Bounds on the lowest ²B₂ and ⁴E levels of He₄⁵⁺ (pair of crossed bonds R apart, R = 1.25 bohr)

Three electrons move in the continuum around fixed nuclei: the bonds He(1)–He(2) and He(3)–He(4) have length R and are perpendicular to each other and to the line between their midpoints, which are R apart, where R = 1.25. In atomic units Ĥ = h₁ + h₂ + h₃ + 1/r₁₂ + 1/r₁₃ + 1/r₂₃, with h = −∇²/2 − 2/r_He(1) − 2/r_He(2) − 2/r_He(3) − 2/r_He(4). Energies omit the nuclear repulsion, 2·4/1.25 + 4·4/1.531 ≈ 16.851. The point group is D2d, with He(1) at (0.44, −0.44, −0.63), He(2) at (−0.44, 0.44, −0.63), He(3) at (0.44, 0.44, 0.63) and He(4) at (−0.44, −0.44, 0.63). In each of the sectors ²B₂ (transforming like z) and ⁴E (transforming like x), the levels are E₀ ≤ E₁ ≤ …, with each multiplet counted once. Enclose E₀.

Bounds are rounded outwards (lower ones and ρ down, upper ones up). Percentage gaps come from the printed numbers.

The simplest bound unites the centres. With the hydrogen-like g_A = −∇²/2 − 8/r_A, h = (1/4)g_He(1) + (1/4)g_He(2) + (1/4)g_He(3) + (1/4)g_He(4), so dropping the repulsion and filling each g's shells gives at least −72 for doublets (1s² 2s) and −48 for quartets (1s 2s 2p). The states of h below −1.5 are counted by the eigenvalues above 1 of its Birman–Schwinger kernel. Expanding that in 2024 Sturmians, with a bound on the rest, shows that eigenvalue number 30 is at most 0.974, so there are only 29: 6×a₁ + 6×b₂ + 7×e + 2×b₁ + a₂. Gaussian orbitals |i⟩ approximate those, and 3×a₁ + e + 2×b₂ + b₁ more allow for correlation. Bounds on their residuals prove h ≥ Σ eᵢ|i⟩⟨i| − 1.5(1 − P), where P projects on all 37. These are the main ones used below, with their radius about the centre of charge and their e:

orbital | √⟨r²⟩ | e
1a₁ | 0.905 | −7.208
1b₂ | 1.09 | −5.906
1e | 1.14 | −5.353
2a₁ | 1.72 | −3.500
2e | 1.5 | −3.493
3a₁ | 1.7 | −3.222
2b₂ | 1.7 | −3.152
3b₂ | 2.2 | −2.731

Without repulsion a configuration has its bare energy, the sum of its e. Bazley's projection restores part of the repulsion: by Cauchy–Schwarz, 1/r₁₂ is at least the operator that is (Q r₁₂ Q)⁻¹ on a set Q of orbital pairs and 0 elsewhere. One use of it is to split Ĥ into pairs, as half the sum of hᵢ + hⱼ + 2/rᵢⱼ. Each term is then above −11.750 (³B₂) as a triplet and −12.563 (¹A₁) as a singlet. That gives (3/4)(−11.750 − 12.563) ≥ −18.235 for doublets, which have on average 3/2 pairs of each kind, and (3/2)(−11.750) ≥ −17.625 for quartets, whose three pairs are all triplets. With the three projected repulsions kept together, a state with an electron outside P is only known to lie above the other two electrons' bound plus that electron's −1.5. That is a ceiling on the bounds, at −13.446 − 1.5 = −14.946 for doublets and −12.421 − 1.5 = −13.921 for quartets. With all pairs in Q, the sectors with the lowest bounds are:

sector | lowest configuration | bare | configurations | E₀ ≥
²B₂ | (1a₁)² 1b₂ | −7.208 − 7.208 − 5.906 = −20.322 | 2294 | −17.789
²E | (1a₁)² 1e | −7.208 − 7.208 − 5.353 = −19.769 | 4208 | −17.289
²A₁ | 1a₁ (1b₂)² | −7.208 − 5.906 − 5.906 = −19.020 | 2298 | −16.636
²B₁ | 1a₁ (1e)² | −7.208 − 5.353 − 5.353 = −17.914 | 1934 | −15.744
²A₂ | 1a₁ (1e)² | −7.208 − 5.353 − 5.353 = −17.914 | 1930 | −15.495
⁴E | 1a₁ 1b₂ 1e | −7.208 − 5.906 − 5.353 = −18.467 | 1960 | −16.390
⁴A₂ | 1a₁ (1e)² | −7.208 − 5.353 − 5.353 = −17.914 | 943 | −15.865
⁴B₂ | 1a₁ 1b₂ 2a₁ | −7.208 − 5.906 − 3.500 = −16.614 | 1007 | −14.762
⁴B₁ | 1b₂ (1e)² | −5.906 − 5.353 − 5.353 = −16.612 | 917 | −14.603
⁴A₁ | 1a₁ 1b₂ 2b₂ | −7.208 − 5.906 − 3.152 = −16.266 | 983 | −14.429

The next bare energies in ²B₂ are 1a₁ (1e)² at −17.914, (1a₁)² 2b₂ at −17.568 and (1a₁)² 3b₂ at −17.147. The next bare energies in ⁴E are 1a₁ 1b₂ 2e at −16.607, 1a₁ 1e 2a₁ at −16.061 and 1a₁ 1e 3a₁ at −15.783. With Q limited to pairs of the lowest orbitals (57 s in all), the ceiling and the first two levels' bounds are:

orbitals | ²B₂ ceiling | E₀ ≥ | E₁ ≥ | ⁴E ceiling | E₀ ≥ | E₁ ≥
2 | −15.045 | −18.012 | −17.916 | −14.062 | −17.829 | −16.063
4 | −15.015 | −17.968 | −16.668 | −13.975 | −16.528 | −15.969
5 | −14.991 | −17.925 | −16.644 | −13.955 | −16.502 | −15.949
8 | −14.986 | −17.895 | −16.639 | −13.949 | −16.476 | −15.037
11 | −14.983 | −17.877 | −15.660 | −13.944 | −16.457 | −15.009
17 | −14.975 | −17.862 | −15.627 | −13.939 | −16.438 | −14.749
29 | −14.968 | −17.844 | −15.607 | −13.935 | −16.424 | −14.728
33 | −14.954 | −17.820 | −15.584 | −13.928 | −16.410 | −14.708
37 | −14.946 | −17.789 | −15.562 | −13.921 | −16.390 | −14.698

For a normalized ψ of K symmetrized correlated Gaussians, λ = ⟨Ĥ⟩ is an upper bound and r = (Ĥ − λ)ψ is the residual. If λ < ρ ≤ E₁, then (Ĥ − E₀)(Ĥ − ρ) ≥ 0, which gives Temple's E₀ ≥ λ − ‖r‖²/(ρ − λ). Even with half its kinetic energy, h is certified to stay above −9.3. So with T the electrons' kinetic energy and any s > 0, Ĥ + c ≥ (T + s)/2 for c = 27.9 + s/2. Dividing the product by Ĥ + c discounts the residual's short wavelengths, and gives the weighted bound E₀ ≥ λ − μ(ρ + c)/(ρ − λ) for a certified μ ≥ 2⟨r|(T + s)⁻¹|r⟩. Both norms are rounded up far enough to cover the rounding of λ.

²B₂ has ρ = −15.562, s = 5 and c = 30.4:

K | λ | ‖r‖² | μ | Temple's bound | weighted bound | seconds
1 | −17.300 | 16.8 | 0.641 | −26.97 | −22.773 | 0.3
2 | −17.526 | 13.0 | 0.273 | −24.15 | −19.589 | 0.6
4 | −17.614 | 9.01 | 0.144 | −22.01 | −18.656 | 1.3
8 | −17.672 | 7.81 | 0.0667 | −21.38 | −18.142 | 3.6
16 | −17.696 | 4.99 | 0.0230 | −20.04 | −17.856 | 10
32 | −17.7042 | 2.54 | 0.00743 | −18.89 | −17.7557 | 35
64 | −17.7069 | 1.46 | 0.00200 | −18.388 | −17.7208 | 120

In the last row ρ − λ = 2.1449, so the weighted bound subtracts 0.00200·14.838/2.1449 ≤ 0.0139.

⁴E has ρ = −14.698, s = 5 and c = 30.4:

K | λ | ‖r‖² | μ | Temple's bound | weighted bound | seconds
2 | −15.994 | 15.7 | 0.471 | −28.2 | −21.701 | 0.4
4 | −16.203 | 11.9 | 0.216 | −24.11 | −18.457 | 0.9
8 | −16.283 | 9.40 | 0.103 | −22.22 | −17.304 | 2.2
16 | −16.326 | 5.84 | 0.0411 | −19.92 | −16.723 | 5.8
32 | −16.343 | 3.54 | 0.0131 | −18.50 | −16.469 | 19
64 | −16.3477 | 2.07 | 0.00355 | −17.61 | −16.3815 | 65
128 | −16.34907 | 1.06 | 0.000996 | −16.992 | −16.35855 | 240

In the last row ρ − λ = 1.65107, so the weighted bound subtracts 0.000996·15.702/1.65107 ≤ 0.00948.

Here are the lower bounds together. In brackets is each one's gap to the best upper bound, relative to the ionization energy (the ion's ground energy, from a separate trial function, less this level's upper bound: −13.409 + 17.706 = 4.297 for ²B₂) and the mean electron repulsion (2.048 for ⁴E).

method | ²B₂ | ⁴E
united centres | −72 (1264%) | −48 (1545%)
bare | −20.322 (61%) | −18.467 (103%)
pairs | −18.235 (12%) | −17.625 (62%)
Bazley, 37 orbitals | −17.789 (1.9%) | −16.390 (2.0%)
Temple | −18.388 (16%) | −16.992 (31%)
weighted | −17.7208 (0.32%) | −16.35855 (0.46%)
E₀ ∈ | [−17.7208, −17.7069] | [−16.35855, −16.34907]

⁴E − ²B₂ is in [1.34835, 1.37173], and the first row whose bound on ⁴E proves that order is "pairs". Adding at least 16.851 for the centres puts ²B₂ above −0.870, at least 5.130 above separated ground-state He⁺ + He⁺ + He⁺ + He²⁺ (−2 − 2 − 2 = −6). Adding at least 16.851 for the centres puts ⁴E above 0.492, at least 6.492 above separated ground-state He⁺ + He⁺ + He⁺ + He²⁺. The lowest doublet is ²B₂, as the same methods give ²E ≥ −17.289, ²A₁ ≥ −16.636, ²B₁ ≥ −15.744 and at least −15.495 in every other sector. The lowest quartet is ⁴E, as the same methods give ⁴A₂ ≥ −15.865, ⁴B₂ ≥ −14.762, ⁴B₁ ≥ −14.603 and at least −14.429 in every other sector. The last trial functions have these means, which are not bounds (Σ runs over the electrons or their pairs, and equivalent centres are averaged):

state | kinetic energy | r₁₂ | Σ1/rᵢⱼ | Σ1/r_He(1)
²B₂ | 6.394 | 1.48 | 2.460 | 3.320
⁴E | 7.866 | 1.64 | 2.048 | 3.283